Sums of squares for the gap of a 6-state chain with a matrix-product ground state

On an infinite chain with the states |0⟩, |1⟩, |2⟩, |3⟩, |4⟩, |5⟩, Ω has amplitudes ⋯A(s₁)A(s₂)⋯, where
A(0) = [[1,0,0], [0,1,0], [0,0,3]]
A(1) = [[0,1,0], [0,0,−2], [0,0,0]]
A(2) = [[0,3,0], [0,0,2], [0,0,0]]
A(3) = [[0,0,0], [2,0,0], [0,−1,0]]
A(4) = [[2,0,0], [0,1,0], [0,0,1]]
A(5) = [[0,0,0], [1,0,0], [0,2,0]]
In H = Σhᵢ, each h projects 2 adjacent sites on the kernel of their density matrix in Ω. Bound the bulk gap Δ.

All bounds are rounded outwards (lower ones down, upper ones up). The percentage width comes from the printed bounds, as does the percentage after “at least”, which is rounded down.

The entries of A(s₁)A(s₂) give the 2-site states that occur in Ω:
(1,1): |00⟩ + 2|04⟩ + 2|13⟩ + |15⟩ + 6|23⟩ + 3|25⟩ + 2|40⟩ + 4|44⟩
(1,2): |01⟩ + 3|02⟩ + |10⟩ + |14⟩ + 3|20⟩ + 3|24⟩ + 2|41⟩ + 6|42⟩
(1,3): −2|11⟩ + 2|12⟩ − 6|21⟩ + 6|22⟩
(2,1): 2|03⟩ + |05⟩ + 2|30⟩ + 4|34⟩ + 2|43⟩ + |45⟩ + |50⟩ + 2|54⟩
(2,2): |00⟩ + |04⟩ + 2|13⟩ − 4|15⟩ − 2|23⟩ + 4|25⟩ + 2|31⟩ + 6|32⟩ + |40⟩ + |44⟩ + |51⟩ + 3|52⟩
(2,3): −2|01⟩ + 2|02⟩ − 6|10⟩ − 2|14⟩ + 6|20⟩ + 2|24⟩ − 2|41⟩ + 2|42⟩
(3,1): −2|33⟩ − |35⟩ + 4|53⟩ + 2|55⟩
(3,2): −3|03⟩ + 6|05⟩ − |30⟩ − |34⟩ − |43⟩ + 2|45⟩ + 2|50⟩ + 2|54⟩
(3,3): 9|00⟩ + 3|04⟩ + 2|31⟩ − 2|32⟩ + 3|40⟩ + |44⟩ − 4|51⟩ + 4|52⟩
They span 9 of 36 dimensions. Products of length 2 span all 3×3 matrices and 3 sites have exactly 9 zero-energy states. So on any longer stretch those differ only by their end indices, and Ω is the infinite chain's only one. The range of h, split into the parts P that it does not mix, is the orthogonal complement, spanned by these vectors:
P₁: |04⟩ − |40⟩; |04⟩ + |13⟩ − |31⟩ − |44⟩; |13⟩ + |15⟩ − |23⟩ + |25⟩ − |51⟩ − |52⟩; |00⟩ + |04⟩ − |25⟩ − |31⟩ + |32⟩ + |51⟩ − |52⟩; |23⟩ + 2|31⟩ − |40⟩ − |44⟩; |00⟩ − 2|04⟩ − |15⟩ + |23⟩ − |40⟩; |04⟩ − 2|13⟩ + |23⟩ + |32⟩ − |44⟩; |04⟩ − |15⟩ + |23⟩ − |25⟩ + |32⟩ − |44⟩ − |51⟩ − |52⟩; |04⟩ − |13⟩ − 2|15⟩ − |32⟩ + |40⟩ + |51⟩ − |52⟩
P₂: |01⟩ − |14⟩; |02⟩ − |24⟩; |01⟩ + |02⟩ − |10⟩ − |20⟩; |14⟩ + |20⟩ + |41⟩ − |42⟩; |02⟩ + |10⟩ + |14⟩ + |20⟩ − |41⟩ − |42⟩; 2|01⟩ − |02⟩ − |10⟩ + |14⟩ − |24⟩ − |41⟩ + |42⟩
P₃: |30⟩ − |43⟩; |45⟩ − |50⟩; |03⟩ − |34⟩ + |54⟩; |03⟩ − |43⟩ + |45⟩ + |50⟩ − |54⟩; |03⟩ + |05⟩ − |30⟩ + |34⟩ − |43⟩ − |45⟩ − |54⟩; |05⟩ + |30⟩ − |34⟩ + 2|43⟩ − |45⟩ − |54⟩
P₄: |11⟩ + |12⟩; |21⟩ + |22⟩; 2|11⟩ − |12⟩ − |21⟩
P₅: |33⟩ + |55⟩; |33⟩ + |53⟩ − |55⟩; |33⟩ − 2|35⟩

The transfer map E(X) = ΣA(s)XA(s)ᵀ is [[5,10,0], [5,2,8], [0,5,10]] on X₁₁,X₂₂,X₃₃, [[3,4], [0,4]] on X₁₂,X₂₃ (likewise transposed) and 5 on X₁₃ (likewise transposed). From (x − 3)²(x − 4)²(x − 5)²(x − 15)(x² − 2x − 40) = 0 its top eigenvalue is λ = 15, with left eigenvector L = diag(5, 10, 16) and right R = diag(1, 1, 1). The next in modulus is 7.40, so the correlation length is 1.42.

One site has density matrix [[159,0,0,0,68,0], [0,45,−25,0,0,0], [0,−25,85,0,0,0], [0,0,0,56,0,−12], [68,0,0,0,46,0], [0,0,0,−12,0,74]]/465. A single mode Σₓe^(ikx)(Oₓ − ⟨O⟩)Ω is orthogonal to Ω, so Δ is at most its energy f/S, where f and S are the Fourier sums over all x of ⟨O₀†HOₓ⟩ and of the connected Cₓ = ⟨O₀†Oₓ⟩. Cₓ and S come from unrounded values. The 9 best distinct bounds from the |s⟩⟨t|, with k the best multiple of π/2 or π/3 for each O:
O | ⟨O⟩ | C₀, C₁, C₂ | f | k | S | Δ ≤
|0⟩⟨0| | 53/155 | 0.225, 0.0710, 0.0221 | 0.2494 + 0.06701 cos k | 0 | 0.4679 | 0.677
|0⟩⟨1| | 0 | 3/31, 5/279, 1/279 | 0.1151 + 0.007834 cos k | 0 | 79/558 | 0.869
|0⟩⟨5| | 0 | 74/465, 202/6975, 0.00839 | 0.1929 + 0.003682 cos k | 0 | 119/495 | 0.818
|2⟩⟨0| | 0 | 53/155, 11/465, 13/1395 | 0.4535 − 0.1016 cos k | 0 | 0.4167 | 0.845
|2⟩⟨4| | 0 | 46/465, 26/1395, 0.00640 | 0.1194 − 0.003277 cos k | 0 | 791/5115 | 0.751
|2⟩⟨5| | 0 | 74/465, 8/465, 8/1395 | 0.1682 + 0.001459 cos k | 0 | 98/465 | 0.806
|3⟩⟨1| | 0 | 3/31, 8/1395, 8/4185 | 0.114 − 0.00683 cos k | 0 | 53/465 | 0.941
|3⟩⟨3| | 56/465 | 0.106, −0.00533, 0.00324 | 0.12038 − 0.033859 cos k | 0 | 0.10192 | 0.849
|5⟩⟨0| | 0 | 53/155, 202/6975, 0.00839 | 0.4445 − 0.08275 cos k | 0 | 0.4232 | 0.855
Optimizing a plane wave of one tensor B that replaces the A's on 1, 2 sites (45, 270 parameters, 0.3 s) gives Δ ≤ 0.156, 0.131 at k = 0.

Lower bounds. Let εₘ be the least nonzero level of m consecutive terms with open ends. Terms more than 1 apart commute, so their products are ≥ 0, and ‖h‖ ≤ 1. Squaring the block and adding its translates, as Knabe did, then gives Δ ≥ (mεₘ − 1)/(m − 1), which no length below makes positive. More flexibly, a semidefinite program makes Σᵢⱼhᵢhⱼ/(m − |i − j|) − γΣhᵢ/m + Y⊗1 − 1⊗Y ≥ 0 on the block, where Y acts on the excited states of m − 1 terms, within each class of strings that they connect. Over all translates Y cancels and only distant products are missing, so H² ≥ γH and Δ ≥ γ.
m | largest matrix | εₘ ≥ | unknowns in Y | γ | seconds
2 | 56 | 0.1908 | 99 | fails (≈ −0.55) | 0.2
3 | 304 | 0.1807 | 4217 | 0.0562 | 30

What mattered at m = 3. Each version of that inequality is limited by a worst block state (uncertified), whose products at distance 0, 1, … add up to about the best γ, in units of its energy. With Y = 0 it has 21, 56, 23% of its energy on successive terms, whereas Y forces equal shares.
version | % of its energy in the leading parts of h | products by distance | γ
Y = 0 | P₂: 57, P₁: 35, P₃: 6, P₄: 2 | 1.000, −1.261, 0.126 | none
no products beyond distance 1 | P₁: 70, P₃: 15, P₂: 14, the rest: 1 | 1.000, −1.265 | none
full | P₁: 63, P₃: 19, P₂: 17, the rest: 1 | 1.0000, −1.0276, 0.0838 | 0.0562
The best trial state puts 74, 12, 14, <1, <1% of its energy in P₁, P₂, P₃, P₄, P₅.

So 0.0562 ≤ Δ ≤ 0.131, a width of 57% of the upper bound. The level ε₃ exceeds Δ by at least 37%. A ring of 5 sites has gap 0.120 (uncertified).